Lowest level of a quantum-well structure with 200 meV barriers

In this cross-section the outer rectangles reach to infinity. The inner columns are 8, 6 and 6 nm wide, and the inner row is 6 nm high.

  1    2    3    4    5
  6   [7]  [8]  [9]  10
 11   12  [13]  14   15

Brackets mark the well material, with V = 0 and effective mass m = 0.2. Elsewhere V = 200 meV and m = 0.22. Bound the lowest level E of −∇·c∇ + V in the plane, where c = (38.1/m) meV·nm², and its binding energy below the continuum of the quantum wells. Where is the coarse lower bound's slack?

Bounds, including those on the binding energy, are rounded outwards (lower ones down, upper ones up). Gaps and binding energies come from the printed bounds.

In meV and nm, c = 190.5 in the well and 173.2 outside. Motion along any one column or row costs at least that line's one-dimensional lowest level ε.

line | well widths | ε ≥
column 1, 6, 11 | no well | 200
column 2, 7, 12 | 6 nm | 28.7
column 3, 8, 13 | unbounded | 0
column 4, 9, 14 | 6 nm | 28.7
column 5, 10, 15 | no well | 200
row 1, 2, 3, 4, 5 | no well | 200
row 6, 7, 8, 9, 10 | 20 nm | 3.8
row 11, 12, 13, 14, 15 | 6 nm | 28.7

The outermost lines put the continuum's edge between 28.731 and 28.732. With ε as the potential along the other axis, and the smaller c throughout, the adiabatic bound is E ≥ 13.3 by columns and 20.7 by rows. Hard walls around a 6 nm strip give E ≤ 190.5×π²/36 ≤ 52.3, too high to show binding.

Hersch's method gives each shared border its own number p, and adds p∫ψ² over that border to the energy on one side and −p∫ψ² on the other, which changes nothing in total. Each rectangle then separates into intervals with these Robin coefficients at their ends (c∂ψ/∂n + pψ = 0), and E is at least the lowest rectangle's level. The table gives each interval's two coefficients and its ground state, with rounded constants and coordinates measured within the rectangle, and adds up the exact levels, each rounded down.

rectangle | x ends: ground state | y ends: ground state | level ≥
1 | (open, −134): exp(0.774x) | (−112, open): exp(−0.647y) | 200 − 103.7 − 72.5 = 23.8
2 | (134, −10): sin(0.121x + 0.16) | (−176, open): exp(−1.02y) | 200 + 2.5 − 178.9 = 23.6
3 | (10, 12): cos(0.141x − 0.39) | (−176, open): exp(−1.02y) | 200 + 3.4 − 178.9 = 24.5
4 | (−12, 128): sin(0.158(6−x) + 0.21) | (−176, open): exp(−1.02y) | 200 + 4.3 − 178.9 = 25.4
5 | (−128, open): exp(−0.739x) | (−118, open): exp(−0.681y) | 200 − 94.7 − 80.5 = 24.8
6 | (open, −186): exp(1.07x) | (174, 112): sin(0.376y + 0.36) | 200 − 199.8 + 24.4 = 24.6
7 | (186, −26): sinh(0.0946x + 0.097) | (102, 176): sin(0.362(6−y) + 0.37) | −1.8 + 24.9 = 23.1
8 | (26, 30): cos(0.206x − 0.58) | (24, 176): sin(0.282(6−y) + 0.30) | 8.0 + 15.1 = 23.1
9 | (−30, 186): sinh(0.0813(6−x) + 0.083) | (94, 176): sin(0.358(6−y) + 0.37) | −1.3 + 24.3 = 23.0
10 | (−186, open): exp(−1.07x) | (172, 118): sin(0.378y + 0.36) | 200 − 199.8 + 24.8 = 25.0
11 | (open, −2): exp(0.0115x) | (open, −174): exp(1.00y) | 200 − 0.1 − 174.9 = 25.0
12 | (2, −142): cosh(0.820x + 0.014) | (open, −102): exp(0.589y) | 200 − 116.5 − 60.1 = 23.4
13 | (142, 146): sin(0.371(6−x) + 0.45) | (open, −24): exp(0.126y) | 26.2 − 3.1 = 23.1
14 | (−146, 20): cosh(0.843(6−x) + 0.14) | (open, −94): exp(0.543y) | 200 − 123.1 − 51.1 = 25.8
15 | (−20, open): exp(−0.115x) | (open, −172): exp(0.993y) | 200 − 2.4 − 170.9 = 26.7

Hence E ≥ 23.0, set by rectangle 9. Subdividing tightens this. Each row below uses the optimal p on its grid for the lower bound, and Rayleigh–Ritz with piecewise biquadratic functions for the upper one. Those end in exponential tails.

parts per inner side | per open side | numbers p | lower | upper | gap/binding | time
1 | 1 | 22 | 23.28 | 26.45 | 74% | 8 ms
2 | 2 | 104 | 23.96 | 24.67 | 16% | 20 ms
4 | 4 | 448 | 24.26 | 24.46 | 4.6% | 60 ms
8 | 8 | 1856 | 24.375 | 24.424 | 1.1% | 0.3 s
16 | 17 | 8068 | 24.408 | 24.421 | 0.30% | 2.4 s

It binds by 4.310 to 4.324 meV (the table divides by the first), where the adiabatic bound allows 8.1 and the certificate 5.8.

With undivided rectangles, the best p makes all 15 levels equal, and their Lagrange multipliers act as probabilities. On the best trial state the 15 inequalities have a total slack of 24.421 − 23.28 ≈ 1.1. The shares, uncertified, are:

rectangle | multiplier | trial probability | slack
8 | 40.3% | 44.6% | 17.8%
13 | 31.6% | 28.6% | 12.8%
7 | 14.5% | 13.4% | 10.7%
9 | 10.9% | 10.4% | 8.6%
12 | 0.9% | 1.1% | 28.1%
14 | 0.9% | 1.0% | 21.6%
the other nine together | 0.9% | 0.9% | 0.4%